Laser alignment of 1,1-dibromo-1-chloroethane at 50 GW/cm²

Treat 1,1-dibromo-1-chloroethane (SMILES CC(Cl)(Br)Br) as a rigid rotor with polarizabilities 14, 12.82 and 11.05 Å³ along its principal axes of inertia a, b and c (B3LYP/def2-SVPD), in a linearly polarized, nonresonant laser. With no angular momentum about the polarization, a state is a function of the polarization's direction n = (x, y, z) in that frame. In GHz, with L = −i n×∇ on the unit sphere, rounded rotational constants, a coupling of 0.3163 per Å³·GW/cm² and an isotropic shift dropped,

H = 1.83 L_x² + 1.05 L_y² + 0.823 L_z² − 46.7x² − 28y².

Ignoring nuclear spin, bound the ground level E, the distance δ to the lowest level that is odd under n → −n, and the alignment ⟨x²⟩. All claims are about this model, not about experiment.

Bounds, including derived ones, are rounded outwards (lower ones down, upper ones up). Percentages come from the printed numbers.

Write X = x², Y = y² and Z = z², so that X + Y + Z = 1. Since ‖(iL_x − w·yz)ψ‖² ≥ 0, L_x² ≥ w(Z − Y) − w²YZ for any real w, and cyclically for the other axes. The choices w = (−1.72, 6.02, −4.3) give

1.83 L_x² ≥ −3.1476(Z − Y) − 5.413872YZ,
1.05 L_y² ≥ 6.321(X − Z) − 38.05242ZX,
0.823 L_z² ≥ −3.5389(Y − X) − 15.21727XY,

so H ≥ U ≈ −36.8401X − 28.3913Y − 9.4686Z − 5.4139YZ − 38.0524ZX − 15.2173XY. A quadratic on a triangle is lowest at a corner, or at a stationary point of an edge or of the inside. The corners give −36.8401, −28.3913 and −9.4686, and the stationary points −37.5896 at (0.86, 0, 0.14), −37.5927 at (0.778, 0.222, 0) and −37.5936 at (0.803, 0.152, 0.044). Hence E ≥ −37.594, where the potential alone gives −46.7.

The table shows what each square is worth, with the other w's optimized again. If the w's add to zero, U is the local energy of the exponential of a quadratic form, as in Barta's method. Slack is the distance to the best upper bound below, −36.762920889, relative to the zero-point energy 9.94.

choice | bound | slack
all three free | −37.594 | 8.4%
sum zero: (−1.72, 6, −4.28) | −37.595 | 8.4%
without 1.83 L_x² | −37.729 | 9.7%
without 1.05 L_y² | −42.15 | 54%
without 0.823 L_z² | −39.74 | 30%

Here the third free parameter gains almost nothing over Barta's form.

From above, |x|⁴ has ⟨x²⟩ = 9/11 and energy 1.873·16/7 − 46.7·9/11 − 28/11, so E ≤ −36.473, too high by 2.9% of the zero-point energy. To converge, keep the spherical harmonics of one parity up to degree J (Ritz's upper bound), and among the rest replace the potential by −46.7. That lowers H and leaves only degree J + 2 coupled, while higher degrees lie above 0.823(J + 4)(J + 5) − 46.7.

J (even, odd) | E | odd level | δ | time
0, 1 | [−47, −24] | [−43, −31] | [−19, 16] | 10 ms
2, 3 | [−39.2, −35.0] | [−37.25, −36.25] | [−2.3, 3.0] | 10 ms
4, 5 | [−36.84, −36.65] | [−36.760, −36.730] | [−0.11, 0.11] | 10 ms
6, 7 | [−36.7639, −36.7601] | [−36.75044, −36.75003] | [0.0096, 0.0139] | 20 ms
8, 9 | [−36.762928, −36.762890] | [−36.7503541, −36.7503512] | [0.012535, 0.012577] | 30 ms
10, 11 | [−36.76292092, −36.76292072] | [−36.750353674, −36.750353661] | [0.0125670, 0.0125673] | 40 ms
12, 13 | [−36.762920892, −36.762920889] | [−36.750353673, −36.750353670] | [0.0125672, 0.0125673] | 70 ms

This passes the three squares at J = 4. Without the laser δ would be 1.873, so it is now 0.0067 of that. E is concave in the coefficient 46.7 of −x², with slope −⟨x²⟩. It is at least −36.35377 at 46.2 and −37.173 at 47.2, and at most −36.76292 midway. So (−36.35377 + 36.76292)/0.5 ≤ ⟨x²⟩ ≤ (−36.76292 + 37.173)/0.5, and the a axis of 1,1-dibromo-1-chloroethane has 0.8183 ≤ ⟨x²⟩ ≤ 0.8202. The last Ritz state has means (0.819, 0.104, 0.076) for (X, Y, Z), uncertified.

Gaps and ratios use the printed bounds unless stated. Intermediate decimals and uncertified values are each rounded from full precision.